Concavity between exact solutions for a sextic potential in two dimensions

(a) A particle in two dimensions has H = −∇² + V with V = r⁶/4 + 3r⁴ + 17r²/3 (ħ²/2m = 1). E₀ is its lowest energy. Enclose E₀ using nearby potentials whose lowest states are known in closed form.
(b) A particle in two dimensions has H = −∇² + V with V = r⁶/4 + 3r⁴ + 14r²/3 (ħ²/2m = 1). E₀ is its lowest energy with angular momentum ℓ = 1. The rest is as in (a).
(c) A particle in two dimensions has H = −∇² + V with V = r⁶/4 + 3r⁴ + 11r²/3 (ħ²/2m = 1). E₀ is its lowest energy with angular momentum ℓ = 2. The rest is as in (a).

Bounds, including those on roots, are rounded outwards (lower ones down, upper ones up). Gaps and percentages come from the rounded numbers as printed.

(a) The ground state has no node, so work among radial states. Here ∇²ψ = ψ″ + ψ′/r, with weight r.

Let λ be the coefficient of r² in V, here 17/3. The lowest level E(λ) is a minimum of linear functions, so it is concave. With φ = e^(−r⁴/8 − 3r²/2),
  Hφ = [(λ − 7)r² + 6]φ
  H(r²φ) = [(λ − 5)r⁴ + 18r² − 4]φ
  H(r⁴φ) = [(λ − 3)r⁶ + 30r⁴ − 16r²]φ
At λ = 7 − 2N, H keeps polynomials of degree N in r², times φ. The N + 1 eigenfunctions so found have at most N nodes, so they are the lowest.

N = 0, λ = 7: E = 6.

N = 1, λ = 5: the matrix [[6, −4], [−2, 18]] has the characteristic polynomial E² − 24E + 100, with lowest root 12 − 2√11, between 5.3667 and 5.3668.

N = 2, λ = 3: the matrix [[6, −4, 0], [−4, 18, −16], [0, −2, 30]] has the characteristic polynomial E³ − 54E² + 780E − 2568, with lowest root between 4.6736 and 4.6737.

The chord from N = 0 to 1 lies under the curve, so E₀ ≥ (1/3)(6) + (2/3)(5.3667) ≥ 5.5778. The chord from N = 2 to 1, continued, lies over it: E₀ ≤ (4/3)(5.3668) − (1/3)(4.6736) ≤ 5.5979.

A trial state does better. Take ψ = (1 + 3r²/5)φ with φ = e^(−2r²), so that ψ′/φ = −12r³/5 − 14r/5. Averaging over the normalized φ², ⟨rⁿ⁺²⟩/⟨rⁿ⟩ = (n + 2)/8, so ⟨r²⟩ = 1/4, ⟨r⁴⟩ = 1/8, ⟨r⁶⟩ = 3/32, ⟨r⁸⟩ = 3/32 and ⟨r¹⁰⟩ = 15/128. Then
  norm = ⟨9r⁴/25 + 6r²/5 + 1⟩ = 9/200 + 3/10 + 1 = 269/200
  kinetic = ⟨144r⁶/25 + 336r⁴/25 + 196r²/25⟩ = 27/50 + 42/25 + 49/25 = 209/50
  potential = ⟨9r¹⁰/100 + 69r⁸/50 + 589r⁶/100 + 49r⁴/5 + 17r²/3⟩ = 27/2560 + 207/1600 + 1767/3200 + 49/40 + 17/12 = 128017/38400
and E₀ ≤ (209/50 + 128017/38400)/(269/200) < 5.5865.

So 5.5778 ≤ E₀ ≤ 5.5865, a gap of 0.16% of the zero-point energy. Numerically (uncertified) E₀ ≈ 5.58383. On the same scale the lower bound misses it by 0.11%, and the upper bounds 5.5979 and 5.5865 by 0.25% and 0.048%.

(b) Writing ψ = re^(iθ)f(r) makes f a radial function in 4 dimensions, with ∇²f = f″ + 3f′/r and weight r³.

Let λ be the coefficient of r² in V, here 14/3. With φ = e^(−r⁴/8 − 3r²/2),
  Hφ = [(λ − 6)r² + 12]φ
  H(r²φ) = [(λ − 4)r⁴ + 24r² − 8]φ
  H(r⁴φ) = [(λ − 2)r⁶ + 36r⁴ − 24r²]φ
At λ = 6 − 2N, H keeps polynomials of degree N in r², times φ.

N = 0, λ = 6: E = 12.

N = 1, λ = 4: the matrix [[12, −8], [−2, 24]] has the characteristic polynomial E² − 36E + 272, with lowest root 18 − 2√13, between 10.7888 and 10.7889.

N = 2, λ = 2: the matrix [[12, −8, 0], [−4, 24, −24], [0, −2, 36]] has the characteristic polynomial E³ − 72E² + 1504E − 8640, with lowest root between 9.4819 and 9.482.

The chord from N = 0 to 1 lies under the curve, so E₀ ≥ (1/3)(12) + (2/3)(10.7888) ≥ 11.1925. The chord from N = 2 to 1, continued, lies over it: E₀ ≤ (4/3)(10.7889) − (1/3)(9.4819) ≤ 11.2246.

A trial state does better. Take f = (1 + 7r²/10)φ with φ = e^(−21r²/10), so that f′/φ = −147r³/50 − 14r/5. Averaging over the normalized φ², ⟨rⁿ⁺²⟩/⟨rⁿ⟩ = 5(n + 4)/42, so ⟨r²⟩ = 10/21, ⟨r⁴⟩ = 50/147, ⟨r⁶⟩ = 1000/3087, ⟨r⁸⟩ = 25000/64827 and ⟨r¹⁰⟩ = 250000/453789. Then
  norm = ⟨49r⁴/100 + 7r²/5 + 1⟩ = 1/6 + 2/3 + 1 = 11/6
  kinetic = ⟨21609r⁶/2500 + 2058r⁴/125 + 196r²/25⟩ = 14/5 + 28/5 + 56/15 = 182/15
  potential = ⟨49r¹⁰/400 + 91r⁸/50 + 2021r⁶/300 + 143r⁴/15 + 14r²/3⟩ = 625/9261 + 6500/9261 + 20210/9261 + 1430/441 + 20/9 = 11135/1323
and E₀ ≤ (182/15 + 11135/1323)/(11/6) < 11.2090.

So 11.1925 ≤ E₀ ≤ 11.2090, a gap of 0.15% of the height above the bottom of the well. Numerically (uncertified) E₀ ≈ 11.20242. On the same scale the lower bound misses it by 0.089%, and the upper bounds 11.2246 and 11.2090 by 0.20% and 0.059%.

(c) Writing ψ = r²e^(2iθ)f(r) makes f a radial function in 6 dimensions, with ∇²f = f″ + 5f′/r and weight r⁵.

Let λ be the coefficient of r² in V, here 11/3. With φ = e^(−r⁴/8 − 3r²/2),
  Hφ = [(λ − 5)r² + 18]φ
  H(r²φ) = [(λ − 3)r⁴ + 30r² − 12]φ
  H(r⁴φ) = [(λ − 1)r⁶ + 42r⁴ − 32r²]φ
At λ = 5 − 2N, H keeps polynomials of degree N in r², times φ.

N = 0, λ = 5: E = 18.

N = 1, λ = 3: the matrix [[18, −12], [−2, 30]] has the characteristic polynomial E² − 48E + 516, with lowest root 24 − 2√15, between 16.254 and 16.2541.

N = 2, λ = 1: the matrix [[18, −12, 0], [−4, 30, −32], [0, −2, 42]] has the characteristic polynomial E³ − 90E² + 2444E − 19512, with lowest root between 14.389 and 14.3891.

The chord from N = 0 to 1 lies under the curve, so E₀ ≥ (1/3)(18) + (2/3)(16.254) ≥ 16.836. The chord from N = 2 to 1, continued, lies over it: E₀ ≤ (4/3)(16.2541) − (1/3)(14.389) ≤ 16.8758.

A trial state does better. Take f = (1 + 9r²/8)φ with φ = e^(−9r²/4), so that f′/φ = −81r³/16 − 9r/4. Averaging over the normalized φ², ⟨rⁿ⁺²⟩/⟨rⁿ⟩ = (n + 6)/9, so ⟨r²⟩ = 2/3, ⟨r⁴⟩ = 16/27, ⟨r⁶⟩ = 160/243, ⟨r⁸⟩ = 640/729 and ⟨r¹⁰⟩ = 8960/6561. Then
  norm = ⟨81r⁴/64 + 9r²/4 + 1⟩ = 3/4 + 3/2 + 1 = 13/4
  kinetic = ⟨6561r⁶/256 + 729r⁴/32 + 81r²/16⟩ = 135/8 + 27/2 + 27/8 = 135/4
  potential = ⟨81r¹⁰/256 + 279r⁸/64 + 745r⁶/64 + 45r⁴/4 + 11r²/3⟩ = 35/81 + 310/81 + 3725/486 + 20/3 + 22/9 = 10223/486
and E₀ ≤ (135/4 + 10223/486)/(13/4) = 53251/3159 < 16.8570.

So 16.8360 ≤ E₀ ≤ 16.8570, a gap of 0.12% of the height above the bottom of the well. Numerically (uncertified) E₀ ≈ 16.84840. On the same scale the lower bound misses it by 0.074%, and the upper bounds 16.8758 and 16.8570 by 0.16% and 0.051%.